Three proposed lower bounds for three attracting masses, 2, 3 and 3

In the 3D continuum (ħ = 1), three particles with masses 2, 3 and 3 have
H = p₁²/4 + p₂²/6 + p₃²/6 − 5/r₁₂ − 2/r₁₃ − 3/r₂₃.
E is the bottom of the spectrum at zero total momentum, with no exchange symmetry imposed.
Test these claims.
(a) Pair 12 has at least −15, and particle 3, with reduced mass 15/8, is bound best when the pair is one point, so E ≥ −15 − (15/8)·5²/2.
(b) The local energy of exp(−6r₁₂ − 2.4r₁₃ − 9r₂₃/2) is −24.15 − 7.2·cos θ₁ − 9·cos θ₂ − 3.6·cos θ₃, with θᵢ the angle at i. A triangle's cosines sum to at most 3/2, at 60°, so E ≥ −24.15 − (7.2 + 9 + 3.6)/2.
(c) Replace each −g/r by its tangent in r², −3g/(2d) + gr²/(2d³), with g/d³ = 10mᵢmⱼ. All six modes then have frequency √80, so E ≥ 3√80 − 1.5·(1500^(1/3) + 240^(1/3) + 810^(1/3)).

Final and intermediate bounds are rounded outwards (lower ones down, upper ones up) unless marked otherwise, with their coefficients rounded in the safe direction. Gaps come from the printed bounds.

1. A trial state. Any state's mean energy bounds E from above. Put r₁₂ = x + y, r₁₃ = x + z, r₂₃ = y + z, with volume r₁₂r₁₃r₂₃ dx dy dz. For the weight exp(−αx − βy − γz), let Π = αβγ. In units of 1/Π³, the overlap (the integral of 1) is 2(α + β + γ)(αβ + αγ + βγ) − 4Π, and the integral of 1/r₁₂ is 2α²β² + (α + β + γ)Π. By parts, ψ = e^(−F) has ⟨p²⟩ = ⟨∇²F⟩/2. Take ψ = exp(−2r₁₂ − r₁₃ − 3r₂₃/2).
ψ² has (α, β, γ) = (6, 7, 5), Π = 210 and overlap 2·18·107 − 4·210 = 3012. 1/r₁₂ gives 2·42² + 3780 = 7308, 1/r₁₃ gives 2·30² + 3780 = 5580 and 1/r₂₃ gives 2·35² + 3780 = 6230.
Then p₁² gives 2·7308 + 5580 = 20196, p₂² gives 2·7308 + (3/2)·6230 = 23961 and p₃² gives 5580 + (3/2)·6230 = 14925. The kinetic energy is (1/4)·20196 + (1/6)·23961 + (1/6)·14925 = 11530 and the net attraction is 5·7308 + 2·5580 + 3·6230 = 66390.
Multiplying the exponents by λ gives ⟨H⟩ ≤ 3.8281λ² − 22.041λ. At λ ≈ 2.879, E ≤ −22.041²/(4·3.8281) ≤ −31.72.

2. A bound that holds. Each of these momenta is conjugate to its pair's separation, and is squared using p₁ + p₂ + p₃ = 0:
k₁₂ = 5p₁/8 − 3p₂/8, k₁₂² = 5p₁²/8 + 3p₂²/8 − 15p₃²/64
k₁₃ = p₁/2 − p₃/2, k₁₃² = p₁²/2 − p₂²/4 + p₃²/2
k₂₃ = p₂/3 − 2p₃/3, k₂₃² = −2p₁²/9 + p₂²/3 + 2p₃²/3
The kinetic energy is at least 80k₁₂²/231 + 23k₁₃²/132 + 27k₂₃²/112, term by term:
p₁²: (5/8)(80/231) + (1/2)(23/132) − (2/9)(27/112) = 1/4
p₂²: (3/8)(80/231) − (1/4)(23/132) + (1/3)(27/112) = 1/6
p₃²: −(15/64)(80/231) + (1/2)(23/132) + (2/3)(27/112) = 1/6
As ak² − g/r ≥ −g²/(4a), E ≥ −(25/(80/231) + 4/(23/132) + 9/(27/112))/4 ≥ −33.12.

3. The claims.
(a) comes to −38.44 (rounded down), and is sound. In Jacobi coordinates the kinetic energy has no cross term, and at fixed r₁₂ the outer part can be shared as 2 : 3 between two atoms.
(b) comes to −34.05. That's true, as E ≥ −33.12, but the argument fails. With unequal weights the equilateral triangle isn't the worst: the cosine terms reach 9 + 7.2 − 3.6 = 12.6, not 9.9.
(c) comes to −13.65 (rounded down), and is false: the trial state lies at least 18.07 below it. −1/r is concave in r², so its tangents lie above it, and the number is an upper bound.

Result: −33.12 ≤ E ≤ −31.72. Relative to the trial state's total binding, 31.72, the gaps are 4.4% (shared kinetic energy) and 21.2% (claim (a)).